Twelve spin-½ electrons on Haldane's sphere at 2l = 8 with gate-screened repulsion in the n = 1 level, total spin 1

N = 12 spin-½ electrons share the 9 orbitals of one Landau level on a sphere, a finite shell with l = 4. That is the value 2l = (3/4) N − 1 of the singlet ν = 4/3 state. With n_m the number of pairs of angular momentum 2l − m (spin triplets for odd m, singlets otherwise), and Haldane's pseudopotentials V_m as coefficients,
H = 0.4459 n₀ + 0.2304 n₁ + 0.35 n₂ + 0.169 n₃ + 0.1156 n₄ + 0.0899 n₅ + 0.076 n₆ + 0.0685 n₇ + 0.0652 n₈.
These are the rounded values for 1/r − 1/√(r² + 4) (in units of e²/εℓ) in the n = 1 Landau level, with r the chord in magnetic lengths ℓ and radius √3. There is no neutralizing background. Bound the lowest energy E with total spin S = 1.

Bounds are rounded outwards (lower ones down, upper ones up), and the certificate's constant down. Gaps come from the printed numbers.

The 9 numbers n_m ≥ 0 sum to 66, of which S(S + 1)/2 + 3N(N − 2)/8 = 46 are triplets. Spread evenly over the pair states they give 13.910, the mean energy of all 3,402 states with S = S_z = 1. The best S = 1 vector in 328 occupation states (0.1 s) gives E ≤ 13.231. Gaps to the upper bound are given as shares of the 0.679 gained below that mean.

Minimizing ⟨H⟩ over mean n_m, under conditions that every state obeys, bounds E from below. The rank-k density multipole has the square G_k = 12 + 2 Σ R_k(m) n_m ≥ 0, where the 6j symbol in R_k(m) = 9(−1)^m{4 4 8−m; 4 4 k} makes it a polynomial in x = (8 − m)(9 − m)/40 − 1: R₁ = x, R₂ = (120 x² + 3 x − 40)/77. The spin density gives G′_k = 36 + 2 (Σ_triplet − 3 Σ_singlet) R_k n_m ≥ 0. The six holes form h_m = n_m − (1/3) w_m ≥ 0 pairs in a channel of w_m states, so n₀ ≥ 17/3, n₁ ≥ 15, n₂ ≥ 13/3 and so on.
With G₁ alone, the minimum 11.071 has n₁ = 362/11, n₄ = 20 and n₅ = 144/11, where R₁ ≈ 0.400, −0.500, −0.700 and G₁ = 0.
With G₁ and G₂ alone, the minimum 11.093 has n₁ ≈ 34.31, n₄ = 764/49, n₅ = 900/77 and n₆ = 216/49, where R₂ ≈ −0.255, −0.149, 0.217, 0.573 and G₁ = G₂ = 0.
With G₁, …, G₃ alone, the minimum 11.217 has n₀ ≈ 0.804, n₁ = 361/11, n₄ ≈ 16.49, n₅ = 145/11 and n₆ = 208/77, where R₃ ≈ 0.255, −0.509, 0.474, 0.248, −0.217 and G₁ = G₂ = G₃ = 0.
With G₁, …, G₄ alone, the minimum 11.965 has n₀ ≈ 3.29, n₁ ≈ 25.74, n₃ ≈ 12.47, n₄ ≈ 16.59, n₇ ≈ 7.79 and n₈ = 8/71, where R₄ ≈ 0.098, −0.392, 0.290, −0.233, 0.500, 1.000 and G₁ = G₂ = G₃ = G₄ = 0.
Each row gives the bound, and the multipole that its minimum violates most (relative to its constant term), both from unrounded n_m.
conditions | E ≥ | gap | worst multipole | time
G_k, k ≤ 1 | 11.071 | 318% | G₄ = −36 | <1 ms
G_k, k ≤ 2 | 11.093 | 315% | G₄ = −35 | <1 ms
G_k, k ≤ 3 | 11.217 | 297% | G₄ = −35 | <1 ms
G_k, k ≤ 4 | 11.965 | 186% | G₅ = −18 | 1 ms
G_k, k ≤ 5 | 12.185 | 154% | G₆ = −18 | 1 ms
G_k, k ≤ 6 | 12.621 | 90% | G′₂ = −20 | 1 ms
all G_k, G′_k | 12.672 | 82% | all ≥ 0 | 4 ms
+ holes | 13.021 | 31% | all ≥ 0 | 4 ms
Onsager's choice, subtracting the potential's own multipole expansion, gives 12.590 (gap 94%).

A rounded certificate for the full linear program subtracts
0.0635 G₁ + 0.0053 G₄ + 0.1617 h₀ + 0.1583 h₂ + 0.0138 h₃ + 0.004 h₆ + 0.0023 (triplets − 46)
from H, leaving the constant 1.04093 and pair energies ≥ 0.18145. So E ≥ 66·0.18145 + 1.04093 ≥ 13.016. The best trial state's excess of 0.215 over that sits, by unrounded values, in h₂ (53%), h₀ (18%), h₃ (15%) and G₄ (7%), with the other 7% in smaller terms. The unrounded certificate, which isn't printed, proves the stronger 13.021.

For cubic O, O†O + OO† has no three-body part, so it constrains the n_m too. Its positivity for O = a†a†a† (T1: 18 blocks up to 3×3, 40 ms) leaves the bound as it is. Adding O = a†a†a (T2: 24 blocks up to 9×9, 0.1 s) gives 13.101 (gap 19%). In all, 13.101 ≤ E ≤ 13.231, with the lower bound from the run with T2, whose own certificate isn't printed.

The mean n_m at each optimum, and the structure factor from all the unrounded n_m (uncertified):
m | x | spread evenly | linear program | + T1, T2 | best trial
0 | 0.80 | 7.56 | 5.67 | 5.67 | 5.90
1 | 0.40 | 19.17 | 21.74 | 20.42 | 20.19
2 | 0.05 | 5.78 | 4.33 | 4.50 | 5.04
3 | −0.25 | 14.06 | 11.00 | 13.73 | 13.31
4 | −0.50 | 4.00 | 6.32 | 6.16 | 5.36
5 | −0.70 | 8.94 | 9.98 | 8.49 | 8.71
6 | −0.85 | 2.22 | 1.67 | 2.76 | 2.69
7 | −0.95 | 3.83 | 3.28 | 3.36 | 3.79
8 | −1.00 | 0.44 | 2.02 | 0.91 | 1.01
G_k/12 for k = 1, …, 8, linear program: 0, 0.56, 0, 0, 0.001, 0.99, 0.19, 0.67.
+ T1, T2: 0.003, 0.29, 0.31, 0.15, 0.11, 0.50, 0.46, 0.62.
Best trial: 0.01, 0.40, 0.19, 0.25, 0.18, 0.52, 0.42, 0.55.

The same conditions, spin by spin:
S | E ≥ | E ≤
0 | 13.134 | 13.220
1 | 13.101 | 13.231
2 | 13.066 | 13.192
3 | 13.081 | 13.123
The ground state must have S = 1, 2 or 3. A Zeeman term −B S_z forces S = 3 when B > 0.057.